# Onsager's bound, improved by the squares of the random-phase approximation: 2 electrons in 4 orbitals of TiH₄ with its Ti–H5 bond stretched to 2.35 Å

TiH₄, tetrahedral at the metal, with its Ti–H5 bond stretched from 1.73 to 2.35 Å. Bond lengths in Å: Ti–H4 1.73. We keep 2 electrons in 4 localized RHF/def2-SVP orbitals, and freeze the other 24. Filled in the mean field: 1 = σ(Ti–H4). Empty: 2 = d(Ti), 3 = d′(Ti), 4 = σ*(Ti–H4). The exchange integrals (pq|pq) listed below are rounded up, to keep the repulsion positive.

H = Σ h_pq E_pq + ½ Σ (pq|rs) (E_pq E_rs − δ_qr E_ps), where E_pq = a†_p↑ a_q↑ + a†_p↓ a_q↓. It is defined by these rounded integrals, in units of 10 millihartree, with h_pq = h_qp and (pq|rs) = (qp|rs) = (rs|pq). Any others are zero.
h11 = −102, h22 = −68, h33 = −67, h44 = −53, h14 = 8
(11|11) = 53, (11|22) = 37, (11|33) = 37, (11|44) = 40, (22|22) = 64, (22|33) = 58, (22|44) = 45, (33|33) = 64, (33|44) = 45, (44|44) = 43
(12|12) = 1, (13|13) = 1, (14|14) = 12, (23|23) = 3, (24|24) = 2, (34|34) = 2
(11|14) = −8, (22|14) = 10, (33|14) = 10, (44|14) = 1
(12|24) = 1, (13|34) = 1

Proved bounds are rounded outwards, the gaps between them come from the printed numbers, and a number after “at most” is rounded up. Means, estimates and other approximate numbers below are rounded one at a time, so a list of them can miss its exact total in the last digit, and one that shows as zero may just be small. The bounds and gains that are used to compare choices come from unrounded coefficients, so a proof with rounded ones can differ from them. Choices that are combined are tuned again together, so their gains do not simply add.

The aim is to bound the lowest energy E of 2 electrons from below, by writing H as nonnegative operators plus a one-electron operator. Write E12 for E_pq with p = 1 and q = 2, n1 = E11, T12 = E12 + E21 and |A|² = A†A.

## The repulsion as a sum of squares

Measure the densities from their mean-field values: δn1 = n1 − 2, δn2 = n2, δn3 = n3 and δn4 = n4. Let X_pq be δn_p for p = q and T_pq for p < q, and W = ½ Σ (pq|rs) X_pq X_rs, summed over p ≤ q and r ≤ s. Then H − W = Σ h_pq E_pq + J − S. Here J is the mean field's Hartree potential less its Hartree energy, and S = ½ Σ (pr|rq) E_pq is the self-interaction:
J = −106 + 106 n1 + 74 n2 + 74 n3 + 80 n4 − 16 T14
S = 33.5 n1 + 35 n2 + 35 n3 + 29.5 n4 − 2.5 T14

Completing the square in each X in turn (a Cholesky factorization) writes W as a sum of squares of Hermitian operators, whose weights are all positive: δn1 27, δn2 19, δn3 5.5, δn4 2.3, T12 0.50, T13 0.50, T14 1.9, T23 1.5, T24 0.50, T34 0.50. Dropping W, as Onsager did, leaves
H ≥ −106 − 29.5 n1 − 29 n2 − 28 n3 − 2.5 n4 − 5.5 T14
A one-electron operator is least when the lowest eigenvectors of its matrix are filled with two electrons each. Its eigenvalues, rounded down, are −30.58, −29, −28 and −1.43, so E ≥ −106 − 2·30.58 = −167.16. Here and below, weights and slacks are shown rounded, but the weights' signs and the bounds on the eigenvalues were checked in exact arithmetic.

## A trial state

H is small enough to diagonalize numerically, so we use the ground state and its energy to choose a short trial state, allowing up to seven configurations and 26 determinants in all. For an upper bound, mix these configurations, where |↑00↓⟩ means a†_1↑ a†_4↓ acting on the vacuum, and so on:
φ1 = |2000⟩
φ2 = |0002⟩
φ3 = |↑00↓⟩ − |↓00↑⟩
The determinant |2000⟩ has the energy −2·102 + 53 = −151. By the Slater–Condon rules, the lower triangle of ⟨φi|H + 151|φj⟩ is
φ1: 0
φ2: 12, 88
φ3: 0, 18, 96
Take ψ = 50 φ1 − 7 φ2 + φ3. Then ⟨ψ|H + 151|ψ⟩ = −4244 and ⟨ψ|ψ⟩ = 2551, so E ≤ −151 − 4244/2551 ≤ −152.66.

## Where the slack is

Dropping W treats every X as if it could stay at zero. But in |2000⟩ a transition density T_ia, from an orbital i to an emptier orbital a, has ⟨T_ia²⟩ = n_i − n_a, so the loss should be near ½ Σ (n_i − n_a)(ia|ia) = 1 + 1 + 12 = 14. The bounds are in fact about 14.50 apart, of which ⟨W⟩ in ψ is 11.65, and 2.85 is the one-electron operator's mean in ψ above its minimum.

## Squares that nearly vanish on the ground state

The de-excitation E_ia gives zero on the mean-field state, so a square built around it wastes little. With a little T_ia added, w E_ia + c T_ia = (w + c) E_ia + c E_ai has the form of an annihilation operator of the random-phase approximation. For any C = Σ c_pq X_pq and w > 0,
|w E_ia + C|²/w = w E_ai E_ia + ½ (T_ia C + C T_ia) + C²/w + ½ [E_ai − E_ia, C].
The two middle terms come out of W. The commutator is a one-electron operator, by [E_pq, E_rs] = δ_qr E_ps − δ_ps E_rq. The first term has to be paid for by the gap between the two orbitals' levels, which are the coefficients of n_i and n_a in the bound on H above. The operator E_ai E_ia is at most 2, and vanishes if a is empty or i is full, so for any split w = u + v with u, v ≥ 0,
2u (2 − n_i) + 2v n_a − w E_ai E_ia ≥ 0.
Subtracting this from H raises level i by 2u and lowers level a by 2v. For an estimate take C = c T_ia alone. It uses up the term ½ K T_ia² of W, where K = (ia|ia), when c + c²/w = K/2, and its commutator c (n_a − n_i) then gains c for each electron that i has more than a. The levels meet when 2w + 2c reaches their gap Δ, which gives c = KΔ/(2K + 2Δ).

| excitation i → a | K | Δ | c | w | estimated gain |
| --- | --- | --- | --- | --- | --- |
| 1 → 2 | 1 | 0.5 | 0.17 | 0.1 | 0.3 |
| 1 → 3 | 1 | 1.5 | 0.3 | 0.5 | 0.6 |
| 1 → 4 | 12 | 27 | 4.154 | 9.3 | 8.3 |

Excitations that share an orbital have to share its distance from the Fermi level, so begin with the best set that share none, leaving out any that gains under a tenth as much as the largest. That is 1 → 4 alone, for an estimated gain of 8.3. Once T_ia² is used up, W can stay positive only if its other terms with T_ia go too. So each further X_pq enters C with about (ia|pq)/(1 + 2c/w), less whatever any other squares already take of that coupling. Since all the levels have to fit around one Fermi level, we take w and its split into u and v from a numerical optimization of every coefficient, and then tune them to suit this rule for C.

For 1 → 4 take u = 0 and v = 6.3:
12.6 n4 − 6.3 E41E14 ≥ 0
|6.3 E14 + C14|²/6.3 ≥ 0, with C14 = 3.75 T14 − 3.6 δn1 + 4.6 δn2 + 4.6 δn3 + 0.5 δn4
½ [E41 − E14, C14] = −3.75 n1 + 3.75 n4 − 2.05 T14

Subtract all these nonnegative operators from H. An exact Cholesky factorization confirms that what remains of W is still a sum of squares. Its terms in the T_ia² are roughly
0.50 T12² + 0.50 T13² + 0.018 T14²
Dropping it leaves
H ≥ −106 − 25.75 n1 − 29 n2 − 28 n3 − 18.85 n4 − 3.45 T14
Its eigenvalues, rounded down, are −29, −28, −27.18 and −17.43, so E ≥ −106 − 2·29 = −164.

The lower bound is at most 11.34 below the upper bound. Evaluating each nonnegative part in ψ shows where that slack lies.

| part | slack |
| --- | --- |
| the bound on E41E14 | 0.24 |
| the square for 1 → 4 | 2.01 |
| what remains of W | 2.55 |
| the one-electron part | 6.54 |

## What to add next

- A square for another excitation takes its exchange integral out of W, but competes for the same gaps.
- The bound on E_ai E_ia is loose when both electrons have moved from i to a. Squares of pair operators can put that slack to use. A plain square leaves a loss of K − 2c = K²/(K + Δ), which is roughly twice the pair's true correlation energy, so they should win back about half of that.
- Any sum q of the δn is an integer, so q(q + 1) ≥ 0 and q(q − 1) ≥ 0. Subtracting a multiple of the first spends some of W to lower those orbitals' levels, and of the second to raise them, which can leave more room for u and v.
- A leftover term in T_ia lets the one-electron part mix i and a without paying any repulsion. Centring the squares on another density adds that density's potential, which can cancel the term.

With every coefficient optimized numerically, the inequalities used so far would give about −164.00. The table has a selection of candidates. The last column is how much each candidate would add to that, optimized in the same way (computed, not proved).

| candidate | evidence | gain |
| --- | --- | --- |
| a square for 1 → 2 | what remains of W's T12² term is 1.0 in ψ, and level 2 is now 3.3 below level 1 | 0.17 |
| a square for 1 → 3 | what remains of W's T13² term is 1.0 in ψ, and level 3 is now 2.3 below level 1 | 0.00 |
| pair squares for 1 → 4 | ½ K²/(K + Δ) ≈ 1.85 | 0.00 |
| a downward shift of levels 1 and 4 | now at −25.8 and −18.9 | 4.20 |
| an upward shift of level 2 | now at −29.0 | 2.00 |
| new centres | T14 has the coefficient −3.5, and level 4 is now 6.9 above level 1 | 7.24 |

Go through the best candidates in order of gain, keeping each that still adds enough to those already kept, up to three now and two more in a second and last round. What counts as enough is set afresh in each round, from its best gain and the distance to the upper bound. Take new centres, for a bound of about −156.76. We also tried a downward shift of levels 1 and 4 and an upward shift of level 2, each on top of that, but the gains were only 0.00 and 0.00.

After that the others would add: a square for 1 → 2, 0.58; a square for 1 → 3, 0.67; pair squares for 1 → 4, 1.16; a downward shift of levels 1 and 4, 0.00; an upward shift of level 2, 0.00.

Take pair squares for 1 → 4 and a square for 1 → 3 as well, for a bound of about −155.01.

## The improved proof

Start again from Onsager's form of H, with new weights and with operators D in place of the C. The weights are found as before, and the D follow the same rule as the C. With that rule and the rounding, the proof can fall short of the optimized bound.

With the pair operator P_p = a_p↓ a_p↑, the bound on E_ai E_ia still holds after subtracting 2u |P_i†|² + 2v |P_a|². Put in their place 2u |P_i† + t P_a†|² + 2v |P_a + t P_i|², which nearly vanish if −t is near the amplitude for moving the pair from i to a. Since 2 (P_a†P_i + P_i†P_a) = T_ia² − 2 E_ai E_ia + n_a − n_i, 2|P_i|² ≤ n_i and 2|P_a†|² ≤ 2 − n_a, that gives
2u (2 − n_i) + 2v n_a + ½ s (T_ia² + n_a − n_i) + u t² (2 − n_a) + v t² n_i − w E_ai E_ia ≥ 0,
where s = 2 (u + v) t and w = u + v + s. We round u t² and v t² up.

For 1 → 4 take u = 0, v = 9.8 and s = 3.9, so that t ≈ 0.20:
−1.56 n1 + 21.55 n4 + 1.95 T14² − 13.7 E41E14 ≥ 0
|13.7 E14 + D14|²/13.7 ≥ 0, with D14 = 3.26 T14 − 5.4 δn1 + 6.8 δn2 + 6.8 δn3 + 0.7 δn4
½ [E41 − E14, D14] = −3.26 n1 + 3.26 n4 − 3.05 T14

For 1 → 3 take u = 0 and v = 0.7:
1.4 n3 − 0.7 E31E13 ≥ 0
|0.7 E13 + D13|²/0.7 ≥ 0, with D13 = 0.33 T13 + 0.5 T34
½ [E31 − E13, D13] = −0.33 n1 + 0.33 n3 − 0.25 T14

To recentre, replace each X by X − x in the D and in what remains of W, and each E_ia in its square by E_ia − x_ia/2. These squares stay nonnegative, and the commutators don't change. The x are tuned numerically along with the weights, and x_ia tends to have the opposite sign to the leftover coefficient of T_ia:
−0.18 for δn1, 0.1 for δn3, 0.06 for δn4, −0.02 for T14
The old squares minus the new ones is linear in the X, and joins the one-electron part. It is Σ (pq|rs) x_pq (X_rs − ½ x_rs) + ½ Σ (w − 2s) x_ia (T_ia − ½ x_ia). That comes to
6.17901 − 3.28 n1 + 1.64 n2 + 2.24 n3 − 0.14 n4 + 2.201 T14

Subtract all these nonnegative operators from H. An exact Cholesky factorization confirms that what remains of W is still a sum of squares. Its terms in the T_ia² are roughly
0.50 T12² + 0.014 T13² + 0.014 T14²
Dropping it leaves
H ≥ −99.82099 − 27.63 n1 − 27.36 n2 − 27.49 n3 − 27.45 n4 + 0.001 T14
Its eigenvalues, rounded down, are −27.64, −27.49, −27.45 and −27.36, so E ≥ −99.82099 − 2·27.64 = −155.10099.

The lower bound is at most 2.45 below the upper bound. Evaluating each nonnegative part in ψ shows where that slack lies.

| part | slack |
| --- | --- |
| the bound on E41E14 | 0.07 |
| the square for 1 → 4 | 0.32 |
| the bound on E31E13 | 0.00 |
| the square for 1 → 3 | 0.33 |
| what remains of W | 1.69 |
| the one-electron part | 0.03 |
| rounding of the total and of the rows above | 0.01 |

## Result

So, rounding outwards, −155.11 ≤ E ≤ −152.66 is proved for this Hamiltonian. The window is 2.45 wide (about 25 millihartree), against the 1.66 by which the upper bound lies below the mean-field determinant. Diagonalizing in floating point gives E ≈ −152.68, which isn't part of the proof.

# The same method for one N–O π bond and three lone pairs of nitrosyl fluoride with its O–N–F angle at 80°

Nitrosyl fluoride (FNO, SMILES O=NF), with its O–N–F angle set to 80°. It lies in the xy plane. Bond lengths in Å: O–N 1.14. We keep 8 electrons in 5 localized RHF/6-31G orbitals, and freeze the other 16. Filled in the mean field: 1 = sp(N), 2 = πz(O–N), 3 = p(F), 4 = pz(F). Empty: 5 = πz*(O–N).

H = Σ h_pq E_pq + ½ Σ (pq|rs) (E_pq E_rs − δ_qr E_ps), where E_pq = a†_p↑ a_q↑ + a†_p↓ a_q↓. It is defined by these rounded integrals, in millihartree, with h_pq = h_qp and (pq|rs) = (qp|rs) = (rs|pq). Any others are zero.
h11 = −3759, h22 = −3440, h33 = −4378, h44 = −4342, h55 = −3206, h13 = −19, h24 = −69, h25 = 316, h45 = −96
(11|11) = 805, (11|22) = 477, (11|33) = 296, (11|44) = 298, (11|55) = 552, (22|22) = 587, (22|33) = 310, (22|44) = 308, (22|55) = 589, (33|33) = 925, (33|44) = 819, (33|55) = 317, (44|44) = 895, (44|55) = 316, (55|55) = 619
(12|12) = 44, (13|13) = 1, (14|14) = 1, (15|15) = 72, (24|24) = 3, (25|25) = 200, (34|34) = 45, (35|35) = 1, (45|45) = 9
(11|13) = −8, (11|24) = 13, (11|25) = −176, (11|45) = −18, (22|13) = −3, (22|24) = −5, (22|25) = 41, (22|45) = −25, (33|13) = 7, (33|24) = −6, (33|25) = −13, (33|45) = 52, (44|13) = 6, (44|24) = −7, (44|25) = −18, (44|45) = 59, (55|13) = −4, (55|24) = −2, (55|25) = −7, (55|45) = −26
(12|14) = 4, (12|15) = −55, (12|23) = −1, (12|35) = 1, (13|25) = 2, (13|45) = 1, (14|15) = −5, (15|23) = 1, (15|35) = −1, (24|25) = −18, (24|45) = −1, (25|45) = −5, (34|35) = 5

The aim is to bound the lowest energy E of 8 electrons from below, by writing H as nonnegative operators plus a one-electron operator.

## The repulsion as a sum of squares

Measure the densities from their mean-field values: δn1 = n1 − 2, δn2 = n2 − 2, δn3 = n3 − 2, δn4 = n4 − 2 and δn5 = n5. Then H − W = Σ h_pq E_pq + J − S.
J = −16456 + 3752 n1 + 3364 n2 + 4700 n3 + 4640 n4 + 3548 n5 + 4 T13 − 10 T24 − 332 T25 + 136 T45
S = 461.5 n1 + 417 n2 + 486 n3 + 476.5 n4 + 450.5 n5 − 1.5 T13 − 6.5 T24 − 11 T25 + 7.5 T45

With exact Coulomb integrals W would be a sum of squares, but with these rounded ones, completing squares in the order δn1, δn2, δn3, δn4, δn5, T12, T13, T14, T15, T23 gives the last of them the weight −0.027. A numerical search for a cheap repair leads us to add 0.5 T23² to W, and take it off again with T23² ≤ 8 − 2 n2 − 2 n3. This holds because T_pq² is at most 0, 1, 4, 1 and 0 when orbitals p and q hold 0, 1, 2, 3 and 4 electrons.

Completing the square in each X in turn (a Cholesky factorization) writes W as a sum of squares of Hermitian operators, whose weights are all positive: δn1 403, δn2 152, δn3 378, δn4 84, δn5 7.5, T12 22, T13 0.40, T14 0.32, T15 1.6, T23 0.47, T24 1.1, T25 22, T34 23, T35 0.19, T45 0.015. Dropping W, as Onsager did, leaves
H ≥ −16460 − 468.5 n1 − 492 n2 − 163 n3 − 178.5 n4 − 108.5 n5 − 13.5 T13 − 72.5 T24 − 5 T25 + 32.5 T45
Its eigenvalues, rounded down, are −508, −469.1, −178.1, −162.5 and −93.1, so E ≥ −16460 − 2·508 − 2·469.1 − 2·178.1 − 2·162.5 = −19095.4.

## A trial state

H is small enough to diagonalize numerically, so we use the ground state and its energy to choose a short trial state, allowing up to seven configurations and 26 determinants in all. For an upper bound, mix these configurations, where |2↑2↓2⟩ means a†_1↑ a†_1↓ a†_2↑ a†_3↑ a†_3↓ a†_4↓ a†_5↑ a†_5↓ acting on the vacuum, and so on:
φ1 = |22220⟩
φ2 = |20222⟩
φ3 = |02222⟩
φ4 = |2↑2↓2⟩ − |2↓2↑2⟩
The determinant |22220⟩ has the energy −2·3759 − 2·3440 − 2·4378 − 2·4342 + 805 + 587 + 925 + 895 + 4·477 + 4·296 + 4·298 + 4·310 + 4·308 + 4·819 − 2·44 − 2·1 − 2·1 − 2·3 − 2·45 = −18782. By the Slater–Condon rules, the lower triangle of ⟨φi|H + 18782|φj⟩ is
φ1: 0
φ2: 200, 790
φ3: 72, 44, 1196
φ4: 10, −130, −8, 1610
Take ψ = 50 φ1 − 12 φ2 − 2 φ3 − φ4. Then ⟨ψ|H + 18782|ψ⟩ = −136286 and ⟨ψ|ψ⟩ = 2650, so E ≤ −18782 − 136286/2650 ≤ −18833.4.

## Where the slack is

Dropping W treats every X as if it could stay at zero. But in |22220⟩ a transition density T_ia, from an orbital i to an emptier orbital a, has ⟨T_ia²⟩ = n_i − n_a, so the loss should be near ½ Σ (n_i − n_a)(ia|ia) = 72 + 200 + 1 + 9 = 282. The bounds are in fact about 262.0 apart, of which ⟨W⟩ in ψ is 188.7, and 73.2 is the one-electron operator's mean in ψ above its minimum. Making W positive costs 0.1.

## Squares that nearly vanish on the ground state

| excitation i → a | K | Δ | c | w | estimated gain |
| --- | --- | --- | --- | --- | --- |
| 1 → 5 | 72 | 360 | 30 | 150 | 60 |
| 2 → 5 | 200 | 383.5 | 65.7 | 126 | 131 |
| 3 → 5 | 1 | 54.5 | 0.5 | 27 | 1 |
| 4 → 5 | 9 | 70 | 4 | 31 | 8 |

Excitations that share an orbital have to share its distance from the Fermi level, so begin with the best set that share none, leaving out any that gains under a tenth as much as the largest. That is 2 → 5 alone, for an estimated gain of 131. Once T_ia² is used up, W can stay positive only if its other terms with T_ia go too. So each further X_pq enters C with about (ia|pq)/(1 + 2c/w), less whatever any other squares already take of that coupling.

For 2 → 5 take u = 42 and v = 0:
168 − 84 n2 − 42 E52E25 ≥ 0
|42 E25 + C25|²/42 ≥ 0, with C25 = 47 T25 − 54.3 δn1 + 12.6 δn2 − 4 δn3 − 5.5 δn4 − 2.2 δn5 + 0.6 T13 − 5.5 T24 − 1.5 T45
½ [E52 − E25, C25] = −47 n2 + 47 n5 + 0.75 T24 + 7.4 T25 − 2.75 T45

Subtract all these nonnegative operators from H. An exact Cholesky factorization confirms that what remains of W is still a sum of squares. Its terms in the T_ia² are roughly
36 T15² + 0.40 T25² + 0.50 T35² + 4.4 T45²
Dropping it leaves
H ≥ −16628 − 468.5 n1 − 361 n2 − 163 n3 − 178.5 n4 − 155.5 n5 − 13.5 T13 − 73.25 T24 − 12.4 T25 + 35.25 T45
Its eigenvalues, rounded down, are −469.1, −386.8, −191.6, −162.5 and −116.8, so E ≥ −16628 − 2·469.1 − 2·386.8 − 2·191.6 − 2·162.5 = −19048.

The lower bound is at most 214.6 below the upper bound.

| part | slack |
| --- | --- |
| the bound on E52E25 | 4.6 |
| the square for 2 → 5 | 31.2 |
| making W positive | 0.1 |
| what remains of W | 78.6 |
| the one-electron part | 100.1 |

## What to add next

With every coefficient optimized numerically, the inequalities used so far would give about −19047.0. The table has a selection of candidates. The last column is how much each candidate would add to that, optimized in the same way (computed, not proved).

| candidate | evidence | gain |
| --- | --- | --- |
| a square for 1 → 5 | what remains of W's T15² term is 63 in ψ, and level 5 is now 313 above level 1 | 32.6 |
| a square for 3 → 5 | what remains of W's T35² term is 1 in ψ, and level 5 is now 8 above level 3 | 14.8 |
| a square for 4 → 5 | what remains of W's T45² term is 8 in ψ, and level 5 is now 23 above level 4 | 41.3 |
| pair squares for 2 → 5 | ½ K²/(K + Δ) ≈ 34.3 | 6.1 |
| an upward shift of levels 2 and 5 | now at −361 and −156 | 7.6 |
| a downward shift of level 3 | now at −163 | 0.0 |
| new centres | T45 has the coefficient 35, and level 5 is now 23 above level 4 | 91.1 |

Take new centres, a square for 4 → 5 and a square for 1 → 5, for a bound of about −18889.4.

After that the others would add: a square for 3 → 5, 0.9; pair squares for 2 → 5, 17.6; an upward shift of levels 2 and 5, 7.4; a downward shift of level 3, 0.0.

Take pair squares for 2 → 5 and an upward shift of levels 2 and 5 as well, for a bound of about −18864.1.

## The improved proof

Start again from Onsager's form of H, with new weights and with operators D in place of the C.

For 2 → 5 take u = 75, v = 0 and s = 45, so that t ≈ 0.30:
313.6 − 172.5 n2 + 15.7 n5 + 22.5 T25² − 120 E52E25 ≥ 0
|120 E25 + D25|²/120 ≥ 0, with D25 = 53.5 T25 − 93.3 δn1 + 21.3 δn2 − 6.2 δn3 − 8.7 δn4 − 4.1 δn5 + 1.1 T13 − 9.5 T24 − 2.4 T45
½ [E52 − E25, D25] = −53.5 n2 + 53.5 n5 + 1.2 T24 + 12.7 T25 − 4.75 T45

For 4 → 5 take u = 12 and v = 0:
48 − 24 n4 − 12 E54E45 ≥ 0
|12 E45 + D45|²/12 ≥ 0, with D45 = 3.4 T45 − 13.8 δn1 − 15.3 δn2 + 32.8 δn3 + 37.2 δn4 − 16.6 δn5 + 0.7 T13 − 0.9 T24 − 0.2 T25
½ [E54 − E45, D45] = −3.4 n4 + 3.4 n5 + 0.1 T24 − 0.45 T25 + 26.9 T45

For 1 → 5 take u = 139 and v = 0:
556 − 278 n1 − 139 E51E15 ≥ 0
|139 E15 + D15|²/139 ≥ 0, with D15 = 29.6 T15 − 38.5 T12 − 3.5 T14 + 0.7 T23 − 0.7 T35
½ [E51 − E15, D15] = −29.6 n1 + 29.6 n5 + 0.35 T13 − 19.25 T25 − 1.75 T45

To shift the levels take
63(δn2 + δn5)(δn2 + δn5 − 1) ≥ 0

To recentre, replace each X by X − x in the D and in what remains of W, and each E_ia in its square by E_ia − x_ia/2. The x are tuned numerically along with the weights, and x_ia tends to have the opposite sign to the leftover coefficient of T_ia:
−0.02 for δn1, −0.16 for δn2, −0.1 for δn4, 0.3 for δn5, 0.32 for T24, 0.04 for T25, −0.02 for T45
The old squares minus the new ones is linear in the X, and joins the one-electron part. It is Σ (pq|rs) x_pq (X_rs − ½ x_rs) + ½ Σ (w − 2s) x_ia (T_ia − ½ x_ia), less 2λ q(x)(q − ½ q(x)) for each shift λ q(q ± 1), where q(x) is q at X = x. That comes to
62.2372 + 40.86 n1 + 25.34 n2 − 45.8 n3 − 54.08 n4 + 30.78 n5 − 1.1 T13 + 0.9 T24 − 0.4 T25 − 10.16 T45

Subtract all these nonnegative operators from H. An exact Cholesky factorization confirms that what remains of W is still a sum of squares. Its terms in the T_ia² are roughly
0.097 T15² + 0.14 T25² + 0.50 T35² + 0.089 T45²
Dropping it leaves
H ≥ −17441.3628 − 120.04 n1 − 177.66 n2 − 208.8 n3 − 205.18 n4 − 116.92 n5 − 14.95 T13 − 72.9 T24 + 1.6 T25 + 1.94 T45
Its eigenvalues, rounded down, are −265.7, −211.3, −117.6, −117.3 and −116.9, so E ≥ −17441.3628 − 2·265.7 − 2·211.3 − 2·117.6 − 2·117.3 = −18865.1628.

The lower bound is at most 31.8 below the upper bound.

| part | slack |
| --- | --- |
| the bound on E52E25 | 0.7 |
| the square for 2 → 5 | 4.0 |
| the bound on E54E45 | 0.0 |
| the square for 4 → 5 | 5.4 |
| the bound on E51E15 | 0.4 |
| the square for 1 → 5 | 8.7 |
| 63(δn2 + δn5)(δn2 + δn5 − 1) | 0.2 |
| making W positive | 0.1 |
| what remains of W | 6.6 |
| the one-electron part | 5.8 |
| rounding of the total and of the rows above | −0.1 |

## Result

So, rounding outwards, −18865.2 ≤ E ≤ −18833.4 is proved for this Hamiltonian. The window is 31.8 millihartree wide, against the 51.4 by which the upper bound lies below the mean-field determinant. Diagonalizing in floating point gives E ≈ −18834.0, which isn't part of the proof.